O(6) quantum rotors on the kagome lattice

Each site of the infinite kagome lattice (corner-sharing triangles) has a unit vector n with 6 components, whose squared angular momentum L² has levels l(l + 4). A site has 4 neighbours.
H = ½ Σ L_i² − 10 Σ_⟨ij⟩ n_i·n_j.
Bound the ground-state energy per site, e.

Bounds are rounded outwards (lower ones down, upper ones up). Gaps come from the printed bounds.

Write the coupling as −20n·γn, where the matrix γ has 1/4 on bonds. Then −1 ≤ γ ≤ 1, and dropping L² gives e ≥ −20. Next give each bond the share |γ_ij| of its ends' kinetic energy. Its ground state is rotation invariant, and there it is |γ_ij| times the pendulum L² − 40 cos θ, with cos θ = n_i·n_j, which is tridiagonal on the zonal harmonics C_l, since cos θ C_l = ((l + 4)C_(l+1) + l C_(l−1))/(2l + 4). Its off-diagonal entries are negative, so putting any positive numbers in place of the C_l bounds it by the least ratio of a row's value to its C_l. Successive ratios C_l/C_(l−1) = 0.541, 0.43, 0.346, 0.282, 0.239, 0.265, 1, 1, … give at least −21.66. The shares add up to ½ per site, so e ≥ −10.830.

Completing a square gives L_i² ≥ div F_i − F_i² for any tangent field F_i. For a matrix B = b(γ), let F_i be the part of (Bn)_i tangent to the sphere, and s = n_i·(Bn)_i. Then L_i² ≥ 5(B_ii − s) + s² − (Bn)_i², and s² − 5s ≥ −25/4. What is left of H is a quadratic form in unit vectors, which its extreme eigenvalue bounds, so
e ≥ (5/2) tr b − 25/8 − ½ max(b² + 40γ),
with the trace taken per site and the maximum over −1 ≤ γ ≤ 1. Closed walks give tr γ² = 4/4² = 1/4, tr γ³ = 4/4³ = 1/16, tr γ⁴ = 28/4⁴, tr γ⁵ = 60/4⁵ and tr γ⁶ = 264/4⁶, while tr γ = 0.
b = 5.26 − 3.8γ has tr b = 5.26 and b² + 40γ = 27.6676 + 0.024γ + 14.44γ² ≤ 42.132, so e ≥ −11.041.
b = 6.29 − 3.73γ − 1.84γ² has tr b = 5.83 and b² + 40γ = 39.5641 − 6.9234γ − 9.2343γ² + 13.7264γ³ + 3.3856γ⁴ ≤ 40.519, so e ≥ −8.810.
b = 6.34 − 3.28γ − 1.59γ² − 0.93γ³ has tr b ≈ 5.88438 and b² + 40γ = 40.1956 − 1.5904γ − 9.4028γ² − 1.362γ³ + 8.6289γ⁴ + 2.9574γ⁵ + 0.8649γ⁶ ≤ 40.292, so e ≥ −8.561.
The spherical model's b = √(40 − 40γ) has tr b ≥ 6.0302 by Gauss quadrature, so e ≥ −8.050, which is the spin-wave energy less 25/8.

From above, independent rotors with |ψ|² = exp(κ cos θ) have ⟨cos θ⟩ = m(κ) = I₃(κ)/I₂(κ) and energy (5/8)κm − 20m². At κ = 10, m = 0.7707 and e ≤ −7.062. If |ψ|² is the distribution of the directions of correlated Gaussian vectors, the bound is only −6.552.

The table collects the lower bounds, by the degree of b. Gaps to −7.062 are relative to the best trial state's |e|, 7.062.
method | e ≥ | gap | seconds
single bonds | −10.830 | 53% | –
degree 1 | −11.041 | 56% | 0.004
degree 2 | −8.810 | 25% | 0.007
degree 3 | −8.561 | 21% | 0.01
degree 5 | −8.193 | 16% | 0.02
degree 8 | −8.086 | 15% | 0.1
square root | −8.050 | 14% | 0.09
So −8.050 ≤ e ≤ −7.062. Second-order perturbation theory gives −(2 × 100)/30 ≈ −6.667, above a trial state. Spin waves give −20 + 5/2 × 6.030 ≈ −4.93, above a trial state.

With N components, the coupling scaled as N(N − 1), and the better lower bound's gap relative to the size of the upper bound:
N | factor | e ≥ (bonds) | e ≥ (square root) | e ≤ | state | gap
2 | 1/15 | −0.791 | −0.680 | −0.576 | product | 18%
3 | 0.2 | −2.262 | −1.804 | −1.560 | product | 16%
5 | 2/3 | −7.28 | −5.49 | −4.80 | product | 14%
9 | 2.4 | −25.66 | −18.64 | −16.41 | product | 14%
16 | 8 | −84.46 | −60.21 | −55.88 | Gaussian | 7.7%
32 | 496/15 | −346.60 | −243.99 | −235.14 | Gaussian | 3.8%